He⁺ in a 120° wedge of a ball with a Robin wall: local-energy bounds

In atomic units, H = −½∇² − 2/r acts in the 3D continuum region r < 4, 0 < φ < 2π/3, with ∂ψ/∂r = −0.25ψ at r = 4 and ψ = 0 on the flat part of the boundary. The wave function is regular at r = 0. Bound E, the lowest level with the angular factor (sin θ)^(3/2) sin(3φ/2), from both sides. Levels are counted within that sector.

Bounds are rounded outwards (lower ones down, upper ones up). Gaps come from the printed numbers.

The angular factor is an eigenfunction of the angular Laplacian with eigenvalue −15/4. Put r = 4x and write the radial function as r^(3/2) f(x). On 0 < x < 1,
  Hf = [−x f″ − 5f′ − 16f]/(32x).
The boundary condition is f′(1) = −(5/2)f(1). If f > 0 inside, E lies between the extremes of the local energy e = Hf/f (Barta). For e to stay finite, f needs f′(0) = −(16/5)f(0) (the cusp).

For f = a₀ + a₁x + a₂x² that means 16a₀ + 5a₁ = 0 and 5a₀ + 7a₁ + 9a₂ = 0, so f = 15 − 48x + 29x². It has a zero between 0 and 1/2, since f(1/2) = −7/4, and gives no bound.

Degree 4 allows:
  f = 30 − 96x + 138x² − 95x³ + 25x⁴,
  f′ = −96 + 276x − 285x² + 100x³,
  f″ = 276 − 570x + 300x²,
  32x·Hf = −120x − 213x² + 720x³ − 400x⁴,
  e = (−120 − 213x + 720x² − 400x³)/(960 − 3072x + 4416x² − 3040x³ + 800x⁴).
Expand both polynomials in x^j(1 − x)^(4 − j):
j | numerator | denominator | ratio
0 | −120 | 960 | −0.125
1 | −693 | 768 | −0.902
2 | −639 | 960 | −0.666
3 | −79 | 416 | −0.190
4 | −13 | 64 | −0.203
The denominators are positive, so f has no other zero and e is a weighted mean of the ratios. Rows 1 and 0, rounded outwards, prove −0.903 ≤ E ≤ −0.125. Subdivision sharpens that to −0.495 ≤ E ≤ −0.125, with e least near x = 0.55.

Degree 7 does better:
  f = 40 − 128x + 207x² − 220x³ + 165x⁴ − 85x⁵ + 27x⁶ − 4x⁷,
  f′ = −128 + 414x − 660x² + 660x³ − 425x⁴ + 162x⁵ − 28x⁶,
  f″ = 414 − 1320x + 1980x² − 1700x³ + 810x⁴ − 168x⁵,
  32x·Hf = −436x + 1308x² − 1760x³ + 1185x⁴ − 260x⁵ − 124x⁶ + 64x⁷,
  e = (−436 + 1308x − 1760x² + 1185x³ − 260x⁴ − 124x⁵ + 64x⁶)/(1280 − 4096x + 6624x² − 7040x³ + 5280x⁴ − 2720x⁵ + 864x⁶ − 128x⁷).
Expand both polynomials in x^j(1 − x)^(7 − j):
j | numerator | denominator | ratio
0 | −436 | 1280 | −0.3406
1 | −1744 | 4864 | −0.3586
2 | −3068 | 8928 | −0.3436
3 | −3255 | 9440 | −0.3448
4 | −2220 | 6240 | −0.3558
5 | −930 | 2560 | −0.3633
6 | −228 | 608 | −0.3750
7 | −23 | 64 | −0.3594
Rows 6 and 0 prove −0.3750 ≤ E ≤ −0.3406. Subdivision sharpens that to −0.3659 ≤ E ≤ −0.3406, with e least near x = 0.90.

The next level in the sector is Δ ≈ 0.772 higher. Polynomials fitted to flatten e about a numerical solution's energy, checked exactly, give:
degree | lower | upper | gap/Δ | seconds
4 | −0.50 | −0.21 | 0.38 | 0.006
6 | −0.3623 | −0.3544 | 0.010 | 0.009
8 | −0.35855 | −0.35843 | 1.6e-4 | 0.01
10 | −0.35848952 | −0.35848856 | 1.2e-6 | 0.01
13 | −0.35848904476 | −0.35848904437 | 5.1e-10 | 0.02

At E ≈ −0.3585 the eigenfunction's series begins 1 − 3.2x + 5.22x² − 5.73x³ + 4.74x⁴ − 3.14x⁵, and f/40 begins 1 − 3.2x + 5.18x² − 5.5x³ + 4.13x⁴ − 2.13x⁵. The printed f of degree 7 has ⟨r⟩ ≈ 2.862, against 2.873 for the eigenfunction (both uncertified). Its bounds are 0.033 Δ apart, while its mean energy is only 5.6e-5 Δ above E (from unrounded values).

The sector's lowest level of H + gr² is concave in g, with slope ⟨r²⟩. Local-energy bounds put it above −0.349694 at g = 0.001, above −0.367325 at g = −0.001 and below −0.358489 at g = 0. The two chords give 8.795 ≤ ⟨r²⟩ ≤ 8.836.